Elementary eigenfunctions of AlH¹³⁺ at E = −2

An electron in ℝ³ has H = −½Δ − 13/r_A − 1/r_B in atomic units, with A and B fixed R apart. In ξ = (r_A+r_B)/R and η = (r_B−r_A)/R, some eigenfunctions are an exponential times a polynomial. At which distances does that happen for axial angular momentum 3 and energy −2? Which levels are these, and what bounds follow at other R?

Bounds are rounded outwards (lower ones down, upper ones up). Slacks come from the printed bounds.

Put p = R and ψ = (x+iy)³f(ξ)g(η), with AB along z. Then 2r_Ar_B(H + 2) acts on fg as X + Y, where
X = −(ξ²−1)∂² − 8ξ∂ + p²(ξ²−1) − 14pξ and Y = −(1−η²)∂² + 8η∂ + p²(1−η²) − 12pη,
the last coefficients being R times the charges' sum 14 and difference 12. A solution needs Xf = αf and Yg = −αg. With s = ξ − 1, X acts as follows on the powers of s that multiply e^(−ps):
1 → −6p − 6ps,
s → −8 + (−2p − 8)s − 4ps²,
s² → −20s + (2p − 18)s² − 2ps³,
s³ → −36s² + (6p − 30)s³.
So it keeps polynomials of degree 3. In w = −η − 1, −Y has the same form, and keeps those of degree 2:
1 → −4p − 4pw,
w → −8 − 8w − 2pw²,
w² → −20w + (4p − 18)w².

The leading minors of α minus the first tridiagonal matrix are
α + 6p,
α² + 8pα + 8α + 12p²,
α³ + 6pα² + 26α² − 4p²α + 48pα + 144α − 24p³ − 264p²,
α⁴ + 56α³ − 40p²α² + 924α² − 1248p²α + 4320α + 144p⁴ − 7920p².
The leading minors of α minus the second tridiagonal matrix are
α + 4p,
α² + 4pα + 8α,
α³ + 26α² − 16p²α + 144α − 160p².
Eliminating α, the two determinants share a root, for p ≠ 0, exactly when 2025p⁶ + 8541p⁴ − 3809p² − 7605 = 0. That has one positive root. The zeros of f on ξ > 1 and of g on |η| < 1 then say which level it is, by Sturm's theorem, and it is named after its united-atom limit.

p ≈ 1.021, R₀ in [1.021, 1.0211], α ≈ −18.72: f ≈ (ξ+0.51)(ξ−0.10)(ξ−5.93)e^(−pξ) has one node and g ≈ (η+0.14)(η−0.49)e^(pη) has 2 nodes, so this is 7hφ.

By the virial theorem the product RE falls along a level as R grows. So (−2)R₀/R is a lower bound at every R < R₀, and an upper bound at every R > R₀. Here it is beside enclosures from long Laguerre and Legendre series with proved tails, the slack being its distance from their nearer end:
level | R | bound | enclosure | slack/(−E)
7hφ | 1 | E ≥ −2.043 | [−2.001, −2.000] | 2.1%
7hφ | 1.1 | E ≤ −1.856 | [−2.000, −1.999] | 7.2%